Extinction rate of a population with infection, death by isolation and death by crowding

Each site of an infinite chain is empty (0) or holds a particle (1). Strings of adjacent sites change as follows:
1 → 0 at rate 1
10 → 11 and 01 → 11 at rate 0.25 each
010 → 000 at rate 0.5
111 → 101 at rate 1
Bound the gap α above the empty state: the supremum of the rates at which the mean particle number decays exponentially from every finite start.

Bounds are rounded outwards (lower ones down, upper ones up). Percentages come from the printed bounds.

Let [w] count the occurrences of a pattern w, with * for any site, and let a prime denote the expected rate of change. Empty sites can be eliminated, as in [10] = [1] − [11]. Then
[1]′ = −[1] + 0.5[11] − 1.5[111]
[11]′ = 0.5[1] − 2.5[11] + 0.5[1*1] − 2.5[111]
[111]′ = 0.5[11] + 0.5[1*1] − 5[111] + 0.25[1*11] + 0.25[11*1] − 2.5[1111]

Lower bounds. These equations need not close. It is enough to find a combination F, at least a multiple of the particle number, with F′ ≤ −γF in every finite configuration; then α ≥ γ.
- F = [1] has F′ = −[1] + 0.5[11] − 1.5[111]. On the configurations 1, 11, 101, 111, 1001, 1011, 1101, 1111, −F′/F is 1.00, 0.75, 1.00, 1.17, 1.00, 0.83, 0.83, 1.38. In general −F′ − 0.75F = 0.25[010] + 1.25[111] ≥ 0, so α ≥ 0.75.
- F = 5[1] + [11] has F′ = −4.5[1] + 0.5[1*1] − 10[111]. On the configurations 1, 11, 101, 111, 1001, 1011, 1101, 1111, −F′/F is 0.90, 0.82, 0.85, 1.35, 0.90, 0.81, 0.81, 1.61. In general −F′ − 0.77F = 0.015[1] + 0.5[001] + 0.135[010] + 9.365[111] ≥ 0, so α ≥ 0.77.
- F = 15[1] + 3[11] − 5[111] = 13[1] + 2[01] + 5[011] has F′ = −13.5[1] − 2.5[11] − [1*1] − 5[111] − 1.25[1*11] − 1.25[11*1] + 12.5[1111]. On the configurations 1, 11, 101, 111, 1001, 1011, 1101, 1111, −F′/F is 0.90, 0.89, 0.93, 1.12, 0.90, 0.94, 0.94, 1.08. In general −F′ − 0.89F = 0.065[1] + 1.085[101] + 0.365[111] + 0.085[0010] + 10[0111] + 1.165[1011] + 1.25[1101] ≥ 0, so α ≥ 0.89.

Upper bounds. Ending the process once its particles span more than 3 sites only speeds the decay. The shapes 1, 11, 101, 111 then have the generator G = [[−2,0.5,0,0], [2,−2.5,0,0.5], [3,0,−4,0.5], [0,2,2,−4.5]]. The vector f = (10, 20, 13, 19) has −Gf = (10, 20.5, 12.5, 19.5) ≤ 1.03f, so α ≤ 1.03. Widths 2, 4, 6, 9, 12 with f optimized give 1.22, 0.951, 0.9273, 0.924856, 0.924796 (the last in 4 s).

An F with F′ ≥ −γF likewise gives α ≤ γ. Linear programs over the patterns up to each length, verified in integers, give:
length | α ≥ | α ≤ | seconds
1 | 0.750 | 2.00 | 0.2
2 | 0.775 | 1.27 | 0.2
3 | 0.898 | 1.012 | 0.2
4 | 0.92398 | 0.943 | 0.2
5 | 0.92469 | 0.9288 | 0.3
6 | 0.924780 | 0.9259 | 0.7
8 | 0.924780 | 0.92489 | 21

So 0.924780 ≤ α ≤ 0.924796, a width of 0.0017% of the upper bound. Counts of single sites reach 81% of the upper bound.